Six neutrons in the 0j15/2 shell with a Gaussian force: bounds on the lowest I = 2 level

Six neutrons occupy one j = 15/2 orbit, a finite basis of 16 states. In MeV,
H = −2 n₀ − 1.66 n₂ − 1.09 n₄ − 0.54 n₆ − 0.12 n₈ + 0.23 n₁₀ + 0.64 n₁₂ + 1.48 n₁₄,
where n_J counts the pairs of angular momentum J = 0, 2, …, 14. The pair energies come, scaled and rounded, from an attraction ∝ exp(−r²/μ²) in even partial waves, and a repulsion half as strong in odd ones, with μ = 2 in units of the oscillator length. Bound E, the lowest of the eleven levels with total spin I = 2.

Bounds are rounded outwards (lower ones down, upper ones up), and the certificate's collected terms down. Gaps and percentages come from the printed numbers.

⟨H⟩ depends only on the mean n_J ≥ 0, so minimizing it under any conditions that every state obeys bounds E from below. There are 6·5/2 = 15 pairs, so E ≥ 15·(−2) = −30. Written as a sum over pairs, I² fixes X = 6 n₂ + 20 n₄ + 42 n₆ + 72 n₈ + 110 n₁₀ + 156 n₁₂ + 210 n₁₄ at I(I + 1) + 6·4·j(j + 1) = 6 + 1530 = 1536. These sum rules give −4.55, at n₀ = 269/35 and n₁₄ = 256/35.

The square of the rank-k multipole operator (k = 2, …, 15) can't be negative. Recoupled into pairs, it is G_k = 6 + 2 Σ R_k(J) n_J ≥ 0, with R_k(J) = −16{15/2 15/2 J; 15/2 15/2 k} (a 6j symbol). With v particles unpaired (the seniority), the quasi-spin Casimir gives n₀ = (6 − v)(12 − v)/32. The levels divide into 1 with v = 2, 3 with v = 4 and 7 with v = 6, so n₀ ≤ 5/4.

Of these 15 inequalities the minimum violates eight. Each step imposes the violated one that raises the bound most. Only the closest runners-up are named, and bounds come from the unrounded minima.
1. G₃ = 6 − (881790 n₀ + 642694 n₂ + 194470 n₄ − 236642 n₆ − 400722 n₈ − 164970 n₁₀ + 294294 n₁₂ + 248430 n₁₄)/440895 is −13.5 there. Imposing G₃ ≥ 0 gives E ≥ −1.22, at n₀ ≈ 2.918, n₁₀ ≈ 7.584 and n₁₂ ≈ 4.498. In its place, G₁₅ (which was −9.4) would give −2.02, n₀ ≤ 5/4 would give −3.04 and G₇ (which was −12) would give −3.14.
2. Imposing n₀ ≤ 5/4 gives E ≥ −1.00, at n₀ = 5/4, n₂ ≈ 1.94, n₁₀ ≈ 6.92 and n₁₂ ≈ 4.89. In its place, G₁₁ (which was −5.1) would give −1.02, G₉ (which was −3.0) would give −1.07 and G₁₃ (which was −0.56) would give −1.19.
Now all 15 hold. For a certificate, subtract the conditions with rounded multipliers, collect terms, and give all 15 pairs the lowest coefficient:
H ≥ H − 0.23 G₃ − 0.1305 (5/4 − n₀) − 0.01412 (X − 1536)
≥ 20.1451 − 1.4095 n₀ − 1.4095 n₂ − 1.2710 n₄ − 1.2565 n₆ − 1.3457 n₈ − 1.4093 n₁₀ − 1.4092 n₁₂ − 1.3557 n₁₄
≥ 20.1451 − 15·1.4095 ≥ −1.00.
Leaving out one group at a time, the linear program falls to −3.03 without the odd-rank G_k and to −1.02 without seniority, and can spare the even-rank G_k.

Trial states in this sector bound E from above. The one of seniority 2, with n_J ≈ 1.25, 1.34, 1.39, 1.66, 1.73, 1.78, 2.20, 3.65, gives E ≤ −0.11. One of greatest G₂, with n_J ≈ 0.81, 1.03, 2.57, 1.98, 1.94, 0.63, 1.50, 4.54, gives E ≤ 0.38. The best I = 2 vector in 330 determinants (20 ms), with n_J ≈ 1.13, 1.58, 0.96, 1.26, 1.92, 2.37, 2.97, 2.83, gives E ≤ −0.20. The best vector's excess of 0.80 MeV over −1.00 comes from the certificate's terms (multiplier times value in the unrounded state), led by 0.153·1.26 for n₆ (24%), 0.23·0.755 for G₃ (22%), 0.0538·2.83 for n₁₄ (19%), 0.1385·0.957 for n₄ (17%) and 0.0638·1.92 for n₈ (15%).

For O of the form a†a†a† (T1) or a†a†a (T2), the three-body terms of O†O + OO† ≥ 0 cancel, which leaves 40 matrix conditions on the n_J, of size ≤ 8. Step 2 violates 22, above all T2 at rank 11/2. That one implies 55 n₀ + 21 n₂ + 107 n₄ + 3 n₆ + 89 n₈ − 21 n₁₀ − 27 n₁₂ + 17 n₁₄ ≥ 0, where step 2 has −168, and this cut alone gives −0.90. With all 40, a minimum (uncertified) has n_J ≈ 1.25, 1.75, 0.25, 0.14, 1.90, 4.18, 4.50, 1.02.
conditions | E ≥ | gap | time
sum rules | −4.55 | 96% | <1 ms
linear program | −1.00 | 18% | 1 ms
+ T1 | −0.88 | 15% | 30 ms
+ T2 | −0.62 | 9.3% | 80 ms
Gaps to the upper bound are shares of the 4.52 MeV of binding below 4.32, the mean energy of all states. So −0.62 ≤ E ≤ −0.20 MeV, with the lower bound from the T2 row, whose own certificate isn't printed.

Nearby spins have these numbers of levels, two lower bounds and upper bound.
I | levels | linear program | + T1, T2 | E ≤
0 | 6 | −1.11 | −0.78 | −0.71
1 | 2 | −0.76 | −0.17 | 1.02
2 | 11 | −1.00 | −0.62 | −0.20
3 | 9 | −0.75 | −0.35 | 0.39
4 | 17 | −0.80 | −0.43 | 0.01
5 | 13 | −0.50 | −0.10 | 0.59
6 | 22 | −0.49 | −0.11 | 0.48
7 | 17 | −0.14 | 0.27 | 1.06
The ground state lies at or below −0.71. Run on all 30 possible spins, listed or not, the linear program leaves I ≤ 4 for it, the least bound among the rest being −0.50 at I = 5. Adding T1 and T2 proves that I = 0, the least bound among the rest being −0.62 at I = 2.